Rotating before bounding: four Pauli strings on two qubits

Each site has a spin ½ with Pauli matrices X, Y, Z, and a string is a product of these. Enclose the lowest eigenvalue E₀ of
  (a) H = −X₂ − 2Z₁X₂ − 3X₁Z₂ − 2Z₁Z₂
  (b) H = X₂ + 2Z₁X₂ + X₁Z₂ + 2Z₁Z₂
  (c) H = −3X₂ − 2Z₁X₂ − 2X₁Z₂ − 2Z₁Z₂

Bounds, including intermediate ones, are rounded outwards (lower ones down, upper ones up). Percentages come from the rounded numbers as printed.

(a) A sum Σ aP of mutually anticommuting strings squares to Σ a², so it is at least −√(Σ a²). Splitting the terms into such groups,
  −X₂ − 3X₁Z₂ − 2Z₁Z₂ ≥ −√(1 + 9 + 4) = −√14
  −2Z₁X₂ ≥ −2
and E₀ ≥ −2 − √14 ≥ −5.7417.

A unitary U = exp(iθG/2) keeps the spectrum but changes this bound, so G and θ can be chosen to improve it. A string P that anticommutes with G becomes U†PU = cP + i·sPG, where c = cos θ and s = sin θ. G = Y₂ with c = 0.96, s = −0.28 sends
  −X₂ → −0.96X₂ − 0.28Z₂, −2Z₁X₂ → −1.92Z₁X₂ − 0.56Z₁Z₂, −3X₁Z₂ → −2.88X₁Z₂ + 0.84X₁X₂, −2Z₁Z₂ → −1.92Z₁Z₂ + 0.56Z₁X₂
and gives H′ = −0.96X₂ − 0.28Z₂ − 1.36Z₁X₂ − 2.48Z₁Z₂ − 2.88X₁Z₂ + 0.84X₁X₂.

Grouping again,
  −0.96X₂ − 2.88X₁Z₂ − 2.48Z₁Z₂ ≥ −3.92
  0.84X₁X₂ − 1.36Z₁X₂ − 0.28Z₂ ≥ −1.623
so E₀ ≥ −5.543.

For an upper bound, use the original H and take the state (unnormalized, with Z = 1 on ↑):
  4|↑↑⟩ + 3|↑↓⟩ + 2|↓↑⟩ − 3|↓↓⟩ on sites 1 and 2, with ⟨X₂⟩ = ⟨Z₁Z₂⟩ = 6/19, ⟨X₁Z₂⟩ = 17/19, ⟨Z₁X₂⟩ = 18/19
This gives ⟨H⟩ = −6/19 − 2·(18/19) − 3·(17/19) − 2·(6/19) = −105/19 ≤ −5.5263.

Hence −5.543 ≤ E₀ ≤ −5.5263, a gap of 0.30% of the trial energy's depth below the spectrum's mean (at 0). Numerically (uncertified) E₀ ≈ −5.5362, so the upper bound has 59% of the slack.

(b) Grouping the terms,
  X₂ + X₁Z₂ ≥ −√(1 + 1) = −√2
  2Z₁X₂ + 2Z₁Z₂ ≥ −√(4 + 4) = −2√2
and E₀ ≥ −3√2 ≥ −4.2427.

G = Y₂ with c = 0.6, s = 0.8 sends
  X₂ → 0.6X₂ − 0.8Z₂, 2Z₁X₂ → 1.2Z₁X₂ − 1.6Z₁Z₂, X₁Z₂ → 0.6X₁Z₂ + 0.8X₁X₂, 2Z₁Z₂ → 1.2Z₁Z₂ + 1.6Z₁X₂
and gives H′ = 0.6X₂ − 0.8Z₂ + 2.8Z₁X₂ − 0.4Z₁Z₂ + 0.6X₁Z₂ + 0.8X₁X₂.

Grouping again,
  0.6X₂ + 0.6X₁Z₂ − 0.4Z₁Z₂ ≥ −0.939
  0.8X₁X₂ + 2.8Z₁X₂ − 0.8Z₂ ≥ −3.02
so E₀ ≥ −3.959.

For an upper bound, use the original H and take the state:
  3|↑↑⟩ − 5|↑↓⟩ − 2|↓↑⟩ − |↓↓⟩ on sites 1 and 2, with ⟨X₂⟩ = −2/3, ⟨X₁Z₂⟩ = −22/39, ⟨Z₁X₂⟩ = −34/39, ⟨Z₁Z₂⟩ = −19/39
This gives ⟨H⟩ = −2/3 + 2·(−34/39) − 22/39 + 2·(−19/39) = −154/39 ≤ −3.9487.

Hence −3.959 ≤ E₀ ≤ −3.9487, a gap of 0.26% of the trial energy's depth below the spectrum's mean (at 0). Numerically E₀ ≈ −3.9569, so the upper bound has 80% of the slack.

(c) Grouping the terms,
  −3X₂ − 2X₁Z₂ − 2Z₁Z₂ ≥ −√(9 + 4 + 4) = −√17
  −2Z₁X₂ ≥ −2
and E₀ ≥ −2 − √17 ≥ −6.1232.

G = Y₂ with c = 0.96, s = −0.28 sends
  −3X₂ → −2.88X₂ − 0.84Z₂, −2Z₁X₂ → −1.92Z₁X₂ − 0.56Z₁Z₂, −2X₁Z₂ → −1.92X₁Z₂ + 0.56X₁X₂, −2Z₁Z₂ → −1.92Z₁Z₂ + 0.56Z₁X₂
and gives H′ = −2.88X₂ − 0.84Z₂ − 1.36Z₁X₂ − 2.48Z₁Z₂ − 1.92X₁Z₂ + 0.56X₁X₂.

Grouping again,
  −2.88X₂ − 1.92X₁Z₂ − 2.48Z₁Z₂ ≥ −4.259
  0.56X₁X₂ − 1.36Z₁X₂ − 0.84Z₂ ≥ −1.694
so E₀ ≥ −5.953.

For an upper bound, use the original H and take the state:
  4|↑↑⟩ + 3|↑↓⟩ + |↓↑⟩ − |↓↓⟩ on sites 1 and 2, with ⟨X₂⟩ = 22/27, ⟨X₁Z₂⟩ = 14/27, ⟨Z₁X₂⟩ = 26/27, ⟨Z₁Z₂⟩ = 7/27
This gives ⟨H⟩ = −3·(22/27) − 2·(26/27) − 2·(14/27) − 2·(7/27) = −160/27 ≤ −5.9259.

Hence −5.953 ≤ E₀ ≤ −5.9259, a gap of 0.46% of the trial energy's depth below the spectrum's mean (at 0). Numerically E₀ ≈ −5.9517, so the upper bound has 95% of the slack.